Weighted cluster bounds for the spinless model with two repulsions on the simple cubic lattice at n = 1/6

Spinless fermions move on an infinite three-dimensional lattice. The bond vectors, in the lattice basis, are of two types:
  α: (1,0,0), (0,1,0), (0,0,1), with t = 1, V = 1
  β (farther pairs): (1,1,0), (1,0,1), (1,0,−1), (1,−1,0), (0,1,1), (0,1,−1), with t = 0, V = 0.5
Each site has 18 bonds.

  H = Σ_bonds [−t T_ij + V n_i n_j],

with T_ij = c†_i c_j + h.c. and n_i = c†_i c_i. There are n = 1/6 fermions per site, and e is the ground-state energy per site. How well do clusters of 2 to 14 sites bound e from below?

Bounds are rounded outwards (lower ones down, upper ones up), and a tiny safety margin can shift even round values. Unless stated otherwise, gaps and percentages come from the printed numbers.

Single bonds. First write H as a sum of two-site operators h.
  α, 3 per cell: h = −T_12 + n_1 n_2. With N = 0 to 2 fermions the lowest levels are 0, −1 and 1.
  β, 6 per cell: h = 0.5 n_1 n_2. The levels are 0, 0 and 0.5.
The minima add, so e ≥ 3 × (−1) + 6 × (0) = −3.0000.

Upper bounds come from trial states. Uncorrelated sites, filled at random, have energy 1/6. A Hartree–Fock state with about equal densities on all sites gives e ≤ −0.4854. Separate rods holding 1/2 of the bonds, in matrix-product states of bond dimension 50, give e ≤ −0.3700. A gap is the distance from a lower bound to −0.4854, relative to the energy 1/6 + 0.4854 ≈ 0.6521 gained over the uncorrelated sites.

Anderson's clusters. Averaging a ground state over the lattice's symmetries keeps its energy and gives equivalent terms equal means. So if a cluster operator h has the same total coefficient, for each type of term, as one cell of H − μ Σ n_i, then e − (1/6)μ = ⟨h⟩, which is at least the lowest level λ of h over all sectors of particle number. Each bound has its own best μ, and a cluster's means refer to a mixture of the lowest states of h with the right density. The table gives the lower bound on e when each total is shared equally, and when the shares are optimized. Sites are named by position, so 100 is the site at (1,0,0).
row | sites | shape | bonds | largest sector | equal weights | optimized | gap | seconds
(a) | 000 001 010 | triangle | 2α 1β | 3 | −1.0607 | −1.0001 | 79% | <0.1
(b) | 000 001 010 011 | complete graph | 4α 2β | 6 | −1.0001 | −1.0001 | 79% | <0.1
(c) | 000 001 010 011 100 | seven triangles | 5α 4β | 10 | −1.0679 | −1.0001 | 79% | <0.1
(d) | 000 001 010 011 100 101 | twelve triangles | 7α 6β | 20 | −1.0347 | −1.0001 | 79% | <0.1
(e) | 000 001 002 011 101 111 | ten triangles | 6α 6β | 20 | −1.1442 | −1.0001 | 79% | <0.1
(f) | 000 001 010 011 100 101 110 | 20 triangles | 9α 9β | 35 | −0.8990 | −0.8759 | 60% | <0.1
(g) | 000 001 010 011 100 101 110 111 | 32 triangles | 12α 12β | 70 | −0.7745 | −0.7745 | 44% | <0.1
(h) | 000 001 002 010 011 100 101 110 111 | 35 triangles | 13α 14β | 126 | −0.7922 | −0.7581 | 42% | 0.2
(i) | 010 011 012 021 101 110 111 112 121 | 25 triangles | 11α 13β | 126 | −0.8414 | −0.7709 | 44% | 0.3
(j) | 000 001 002 010 011 012 100 101 110 111 | 40 triangles | 15α 16β | 252 | −0.7941 | −0.7380 | 39% | 0.5
(k) | 010 011 100 101 110 111 120 121 210 211 | 32 triangles | 13α 16β | 252 | −0.7691 | −0.7172 | 36% | 0.3
(l) | 000 001 002 010 011 012 100 101 102 110 111 112 | 60 triangles | 20α 22β | 924 | −0.7675 | −0.6894 | 31% | 0.8
(m) | 000 001 002 010 011 012 021 101 110 111 112 121 | 48 triangles | 17α 22β | 924 | −0.7824 | −0.6948 | 32% | 1
(n) | 001 002 010 011 012 020 021 101 102 110 111 112 120 121 | 72 triangles | 23α 28β | 3432 | −0.7557 | −0.6873 | 31% | 4
(o) | 011 012 021 101 102 110 111 112 120 121 122 211 212 221 | 63 triangles | 20α 29β | 3432 | −0.7614 | −0.6621 | 27% | 4
With equal weights (c), (d), (e), (h), (i), (j) and (m) each lose to some smaller cluster. Optimized, (j) with 10 sites beats every equal-weight row. At equal size, optimized (k) beats (j) and (o) beats (n) despite having fewer bonds.

Number the sites as listed, from 1. Row (a) has bonds α 12 13, β 23. Its optimized weights, at μ = −6, round to
  h = −3(T_12 + T_13)/2 + 3(n_1 n_2 + n_1 n_3)/2 + 3 n_2 n_3 + 3 n_1 + 3(n_2 + n_3)/2.
With 0, 1, 2, … fermions the lowest levels are about 0.000, 0.000, 3.88, 12.00. The proved minimum gives e ≥ −0.0001 − 6 × 1/6 = −1.0001.

Row (h) has bonds α 12 14 16 23 25 27 45 48 59 67 68 79 89, β 15 17 18 24 26 29 35 37 46 49 57 58 69 78. In its certificate, at μ = −1.122, h is the sum over rows of the coefficient times the average of the operators.
operators | equal share | mean at equal shares (uncertified) | optimized coefficient, rounded
T_ij on α bonds, total −3:
  T_12 | 1/13 | 0.31 | −0.282
  T_14, T_16 | 2/13 | 0.22 | −0.417
  T_23 | 1/13 | 0.42 | −0.275
  T_25, T_27 | 2/13 | 0.31 | −0.558
  T_45, T_67 | 2/13 | 0.20 | −0.43
  T_48, T_68 | 2/13 | 0.36 | −0.409
  T_59, T_79 | 2/13 | 0.20 | −0.425
  T_89 | 1/13 | 0.34 | −0.204
n_i n_j on α bonds, total 3:
  n_1 n_2 | 1/13 | 0.01 | 0.35
  n_1 n_4, n_1 n_6 | 2/13 | 0.004 | 0.464
  n_2 n_3 | 1/13 | 0.005 | 0.252
  n_2 n_5, n_2 n_7 | 2/13 | 0.01 | 0.666
  n_4 n_5, n_6 n_7 | 2/13 | 0.005 | 0.448
  n_4 n_8, n_6 n_8 | 2/13 | 0.003 | 0.226
  n_5 n_9, n_7 n_9 | 2/13 | 0.004 | 0.481
  n_8 n_9 | 1/13 | 0.003 | 0.113
n_i n_j on β bonds, total 3:
  n_1 n_5, n_1 n_7 | 1/7 | 0.00002 | 0.161
  n_1 n_8 | 1/14 | 0.02 | 0.218
  n_2 n_4, n_2 n_6 | 1/7 | 0.04 | 0.938
  n_2 n_9 | 1/14 | 0.03 | 0.46
  n_3 n_5, n_3 n_7 | 1/7 | 0.01 | 0.24
  n_4 n_6 | 1/14 | 0.00 | 0.147
  n_4 n_9, n_6 n_9 | 1/7 | 0.00001 | 0.269
  n_5 n_7 | 1/14 | 0.00 | 0.111
  n_5 n_8, n_7 n_8 | 1/7 | 0.02 | 0.456
n_i, total 1.122:
  n_1 | 1/9 | 0.12 | 0.109
  n_2 | 1/9 | 0.31 | 0.37
  n_3 | 1/9 | 0.17 | 0.108
  n_4, n_6 | 2/9 | 0.14 | 0.132
  n_5, n_7 | 2/9 | 0.12 | 0.203
  n_8 | 1/9 | 0.25 | 0.138
  n_9 | 1/9 | 0.13 | 0.062
The levels are about 0.00, −0.571, −0.571, −0.48, −0.24, 0.33, 1.25, 2.39, 3.92, 7.12. The proved minimum gives e ≥ −0.5713 − 1.122 × 1/6 = −0.7583. A separate certificate, not shown, has less rounded coefficients, and its own minimum over all particle numbers gives −0.7581. Equal weights let ⟨T_23⟩ exceed ⟨T_59⟩ by 0.22, and the optimum brings both to about 0.27.

Reweighting (h) gains 0.0341, or 11% of its gap at equal weights. By the unrounded bounds of separate runs, reweighting only n_i n_j gives 87% of that gain, only n_i gives 84% and only T_ij gives 72%. Reweighting all but n_i n_j gives 93%, all but n_i gives 92% and all but T_ij gives 96%.

The gap 0.2727 of (h) splits among the terms of H by the difference of their uncertified means:
term | coefficient per site | mean in the bound | in the best trial state | part of the gap
T_ij on α bonds | −3 | 0.272 | 0.204 | 0.204
n_i n_j on α bonds | 3 | 0.006 | 0.017 | 0.033
n_i n_j on β bonds | 3 | 0.013 | 0.025 | 0.036

Result: −0.6621 ≤ e ≤ −0.4854, a gap of 27%. The lower bound comes from row (o), by a separate certificate that is not shown.